TM gap above band 9 of a hexagonal photonic crystal of round rods, with plane group p31m

Light in the plane of an infinite crystal obeys −∇²E = (2πν)² εE, for the field perpendicular to the plane, where ν is 1 over the vacuum wavelength. The cell is spanned by two unit vectors 120° apart. With centres in fractional coordinates, ε = 12 in discs of radius 0.13 centred at (0, 3/4), (1/4, 1/4) and (3/4, 0); and ε = 1 elsewhere. Bound max ν₉(k) and min ν₁₀(k) over the Brillouin zone.

Bounds, including that on |k|, are rounded outwards (lower ones down, upper ones up). So are the percentages that bound gap/midgap, which come from the printed bounds on ν.

Wave vectors are listed in the reciprocal basis, so exp(2πi G·r) is periodic for integers G = (h, j), and |G|² = (4/3)[h² + hj + j²]. The discs fill f = 3×π×0.13²/(√3/2) ≈ 0.1839 of the cell. So ε has mean 3.023 and Fourier coefficients 11 × f F S, where F = 2J₁(x)/x at x = 2π|G| × radius, and S is the mean of exp(−2πi G·r) over the centres. These are the first few, with each entry calculated from unrounded values:

G | G² | x | F | S | coefficient
(1, 0) | 4/3 | 0.94 | 0.893 | 0.333 | 0.602
(1, 1) | 4 | 1.63 | 0.702 | −0.333 + 0.667i | −0.473 + 0.946i
(2, 0) | 16/3 | 1.89 | 0.616 | −0.333 | −0.416
(2, 1) | 28/3 | 2.50 | 0.399 | −0.333 + 0.667i | −0.269 + 0.539i
(3, 0) | 12 | 2.83 | 0.283 | 0.333 | 0.191
(2, 2) | 16 | 3.27 | 0.143 | −0.333 | −0.097
(3, 1) | 52/3 | 3.40 | 0.105 | 0.333 | 0.071

Write [g] for a function's matrix in the kept plane waves. Ritz's method, with [ε], gives upper bounds. By Cauchy–Schwarz, multiplication by a positive g is at least the operator that is [1/g]⁻¹ on those waves and 0 on the rest. Apply that to g = c − ε, with a constant c > 12. The omitted waves then decouple and see ε = c. So replacing [ε] by c − [1/g]⁻¹ gives lower bounds, so long as each omitted wave has |k + G|² ≥ cν².

Symmetry and time reversal leave 1/12 of the zone, a triangle with corners Γ = (0, 0), M = (1/2, 0) and K = (1/3, 1/3). There |k| ≤ 0.6667, so c = (least omitted |G| − 0.6667)²/1.2², rounded down, serves up to ν = 1.2. Where a coarse search puts the edges:

waves | next G² | c | ν₉ at Γ | ν₁₀ at Γ | time
13 | 16/3 | 1.87 | ≤ 1.201, no lower bound | ≤ 1.201, no lower bound | 4 ms
43 | 52/3 | 8.49 | ≤ 0.960, no lower bound | ≤ 1.013, no lower bound | 6 ms
121 | 48 | 27.2 | [0.876, 0.899] | [0.9792, 0.9853] | 49 ms
349 | 388/3 | 79.5 | [0.8932, 0.8970] | [0.98358, 0.98451] | 0.7 s

With 349 waves, the symmetry points and corners have:

k | vacuum ν² | ν₉ | ν₁₀
Γ | 0, 4/3 (×6), 4 (×6) | [0.893, 0.897] | [0.983, 0.985]
M | 1/3 (×2), 1 (×2), 7/3 (×4), 3 (×2) | [0.878, 0.883] | [1.106, 1.108]
K | 4/9 (×3), 16/9 (×3), 28/9 (×6) | [0.880, 0.885] | [1.121, 1.124]

The quadratic form is convex in k. So on a triangle, the top Ritz value in the centre's nine lowest states is greatest at a corner, and bounds ν₉ from above. Five triangles give ν₉ ≤ 0.9044:

corners | its ν there
Γ, (1/8, 0), (1/12, 1/12) | 0.9044, 0.8968, 0.8966
(1/12, 1/12), (1/4, 0), (1/6, 1/6) | 0.8976, 0.8962, 0.8931
(1/8, 0), (1/4, 0), (1/12, 1/12) | 0.8966, 0.8939, 0.8985
(1/6, 1/6), M, K | 0.8992, 0.8955, 0.8947
(1/4, 0), M, (1/6, 1/6) | 0.8946, 0.8971, 0.8993

For ν₁₀, take the lower-bound form, replace it by its tangent in k at the centre, and add a large penalty, of rank nine, on its own nine lowest states there. The least eigenvalue is then at most ν₁₀², and concave in k, so it's least at a corner. Five triangles give ν₁₀ ≥ 0.9754:

corners | its ν there
Γ, (1/8, 0), (1/12, 1/12) | 0.9754, 0.9970, 1.0002
(1/12, 1/12), (1/4, 0), (1/6, 1/6) | 0.9997, 1.0266, 1.0396
(1/8, 0), (1/4, 0), (1/12, 1/12) | 0.9976, 1.0280, 1.0000
(1/6, 1/6), M, K | 1.0306, 1.0916, 1.1046
(1/4, 0), M, (1/6, 1/6) | 1.0276, 1.0931, 1.0330

Now bisect the worst cell repeatedly, each half keeping its parent's bound if that is better.

triangles | max ν₉ ≤ | min ν₁₀ ≥ | gap/midgap ≥ | time
1 + 1 | 0.9389 | 0.9161 | not proved | 0.3 s
5 + 5 | 0.9044 | 0.9754 | 7.5% | 1.9 s
20 + 20 | 0.8971 | 0.9835 | 9.1% | 8.0 s

So 0.8971 < ν < 0.9835 has no TM mode. Conversely ν₉ ≥ 0.8932 at Γ and ν₁₀ ≤ 0.98451 there too, which encloses both edges and limits the ratio to 9.8%. Before rounding, the cutoff's uncertainty in those two levels makes up nearly all of the enclosures' combined width. Those two Ritz states hold 93% and 53% of their electric energy where ε = 12.

With 151 waves and other sizes:

radius | max ν₉ | min ν₁₀
0.115 | [0.950, 0.989] | [0.996, 1.010]
0.125 | [0.892, 0.927] | [0.982, 0.992]
0.135 | [0.846, 0.874] | [0.970, 0.980]
0.145 | [0.806, 0.830] | [0.955, 0.966]

Raising ε anywhere lowers every frequency, so 0.927 < ν < 0.97 stays free of TM modes even if each radius errs independently by up to 0.005.